Classical Heisenberg spins on the triangular lattice, with J₁, J₂ and J₅

The infinite triangular lattice consists of the integer points (x, y), with metric R² = x² + xy + y². Each site has a classical unit vector S in three dimensions, and H = Σ J Sᵢ·Sⱼ, counting each pair once, with couplings labelled by symmetry class.

class | R² | example | pairs per site
1 | 1 | (0,0) to (1,0) | 3
2 | 3 | (0,0) to (1,1) | 3
5 | 9 | (0,0) to (3,0) | 3

Bound the ground-state energy per site, E₀, for (J₁, J₂, J₅) = (−20, −14, 9), (4, 1, 3), (−3, 3, −1) and (3, 1, −1).

Decimal bounds are rounded outwards (lower ones down, upper ones up). The field that saturates the spins is rounded up, and gaps come from the printed bounds.

The Luttinger–Tisza method relaxes |S| = 1 on every site to ⟨|S|²⟩ = 1 on average. The energy is then a quadratic form in Fourier modes, so E₀ ≥ min λ(k), where λ is Λ = ½ Σ J e^(ik·r), summed over the separations r. Here k·r = ux + vy.
Λ = J₁(cos u + cos(u−v) + cos v) + J₂(cos(2u−v) + cos(u+v) + cos(u−2v)) + J₅(cos 3u + cos(3u−3v) + cos 3v)

Symmetric points of the zone give:
k₁ = (0°, 0°): 3J₁ + 3J₂ + 3J₅
k₂ = (180°, 0°): −J₁ − J₂ − J₅
k₃ = (−120°, 120°): (6J₂ + 6J₅ − 3J₁)/2

For (−20, −14, 9), in terms of each class's mean C = ⟨Sᵢ·Sⱼ⟩, the energy per site is E = −60C₁ − 42C₂ + 27C₅ ≥ −129. A squared sum of the spins a, b, c, … of a cluster is never negative, and averaging it over the cluster's symmetry images constrains these means. Brackets give the classes of its pairs. Elaborate squares can do better than simple ones, but are listed only where they match the best bound from λ.
On the rhombus a (0,0), b (1,0), c (0,1), d (1,1) [ab, ac, bc, bd, cd in class 1; ad in 2], ⟨|b + c − a − d|²⟩ = 4 − 6C₁ + 2C₂, so L₁ = 2 − 3C₁ + C₂ ≥ 0.
On the rhombus a (1,−1), b (−1,0), c (2,0), d (0,1) [ab, ac, ad, bd, cd in 2; bc in 5], ⟨|a − b − c + d|²⟩ = 4 − 6C₂ + 2C₅, so L₂ = 2 − 3C₂ + C₅ ≥ 0.
On the centred triangle a (0,0), b (3,0), c (1,1), d (0,3) [ac, bc, cd in 2; ab, ad, bd in 5], L₃ = ⟨|a + b − 2c + d|²⟩ = 7 − 12C₂ + 6C₅ ≥ 0. So E + 469/6 = 20L₁ + 8L₂ + (19/6)L₃ ≥ 0.
In floating point, λ = −75, 25, 15 at the symmetric points. A numerical search suggests the line k = (2q, q). Along it, with t = cos q, λ = 288t⁶ − 432t⁴ − 40t³ + 122t² − 10t − 3, which is least at t = 0.9624. The least found is −77.0452, at k = (31.5°, 15.8°). A grid of N steps along each reciprocal period misses at most B(2π/N)²/8, where B sums bounds on Λ's second derivatives in those phases. With B = 572, the grids N = 8, 64, 8192 (refined only where needed, in interval arithmetic) have the least λ = −75, −77.0068, −77.04515, and so prove E₀ ≥ −119.2, −77.70, −77.0452.
Coplanar spins at azimuth k·r on the site at r, with k = (31.5°, 15.8°), all at polar angle 90° (as whenever none is given), have C = (0.925850, 0.785866, 0.426379) and E ≤ −77.0451. So −77.0452 ≤ E₀ ≤ −77.0451. Relative to the size of the upper bound, the gaps were 67% (bonds), 1.5% (squares) and 0.00013% (Luttinger–Tisza, all from the grid and rounding). The lower bound used only ⟨|S|²⟩ = 1, so it holds for every mode. The uniform mode has eigenvalue −75, so at magnetization M, E ≥ −77.0452 + 2.0452M², and a field h ≥ 4.10, which adds −hM, saturates the spins.

For (4, 1, 3), E = 12C₁ + 3C₂ + 9C₅ ≥ −24.
On the sites of L₁, ⟨|a + b + c + d|²⟩ = 4 + 10C₁ + 2C₂, so L₄ = 2 + 5C₁ + C₂ ≥ 0.
On the sites of L₃, ⟨|a + b + c + d|²⟩ = 4 + 6C₂ + 6C₅, so L₅ = 2 + 3C₂ + 3C₅ ≥ 0.
On (0,0), (3,0), (0,3) [all pairs in class 5], ⟨|a + b + c|²⟩ = 3 + 6C₅, so L₆ = 1 + 2C₅ ≥ 0. So E + 47/5 = (12/5)L₄ + (1/5)L₅ + (21/5)L₆ ≥ 0.
Here λ = 24, −8, 6 at the symmetric points. A numerical search suggests the line k = (180° + q, 2q). Along it, with t = cos q, λ = 96t⁶ − 144t⁴ − 32t³ + 62t² + 16t − 6, which is least at t = 0.9514. The least found is −9.0017, at k = (197.9°, 35.9°). With B = 136, the grids N = 8, 64, 8192 have the least λ = −8, −8.9901, −9.0017, and so prove E₀ ≥ −18.5, −9.16, −9.0018.
Coplanar spins with k = (−162.1°, 35.9°) have C = (−0.364203, −0.059935, −0.494610) and E ≤ −9.0017. So −9.0018 ≤ E₀ ≤ −9.0017. The gaps were 167% (bonds), 4.4% (squares) and 0.0011% (Luttinger–Tisza, all from the grid and rounding).

For (−3, 3, −1), E = −9C₁ + 9C₂ − 3C₅ ≥ −21.
On the centred triangle a (1,−1), b (−1,0), c (0,0), d (0,1) [ac, bc, cd in 1; ab, ad, bd in 2], ⟨|a + b − c + d|²⟩ = 4 − 6C₁ + 6C₂, so L₇ = 2 − 3C₁ + 3C₂ ≥ 0. So E + 9 = 3L₇ + 3(1 − C₅) ≥ 0.
Here λ = −3, 1, 21/2 at the symmetric points. A numerical search suggests the line k = (q, 0). Along it, with t = cos q, λ = −8t³ + 6t² + 6t − 7, which is least at t = −0.3090. The least found is −8.0451, at k = (108°, 0°). With B = 84, the grids N = 8, 64, 8192 have the least λ = −7, −8.0404, −8.04508, and so prove E₀ ≥ −13.5, −8.142, −8.0451.
Coplanar spins with k = (108°, 0°) have C = (0.12732, −0.47568, 0.87268) and E ≤ −8.0450. So −8.0451 ≤ E₀ ≤ −8.0450. The gaps were 161% (bonds), 12% (squares) and 0.0012% (Luttinger–Tisza, all from the grid and rounding).

For (3, 1, −1), E = 9C₁ + 3C₂ − 3C₅ ≥ −15.
On the sites of L₇, ⟨|a + b + c + d|²⟩ = 4 + 6C₁ + 6C₂, so L₈ = 2 + 3C₁ + 3C₂ ≥ 0. So E + 7 = (3/2)L₄ + (1/2)L₈ + 3(1 − C₅) ≥ 0.
Here λ = 9, −3, −9/2 at the symmetric points. A numerical search suggests the line k = (q, 0). Along it, with t = cos q, λ = −8t³ + 2t² + 14t + 1, which is least at t = −0.6850. The least found is −5.0802, at k = (133.2°, 0°). With B = 60, the grids N = 8, 64, 8192 have the least λ = −5.0711, −5.0711, −5.0802, and so prove E₀ ≥ −9.7, −5.144, −5.0803.
Coplanar spins with k = (133.2°, 0°) have C = (−0.12303, −0.47729, 0.84701) and E ≤ −5.0801. So −5.0803 ≤ E₀ ≤ −5.0801. The gaps were 195% (bonds), 38% (squares) and 0.0039% (Luttinger–Tisza, all from the grid and rounding).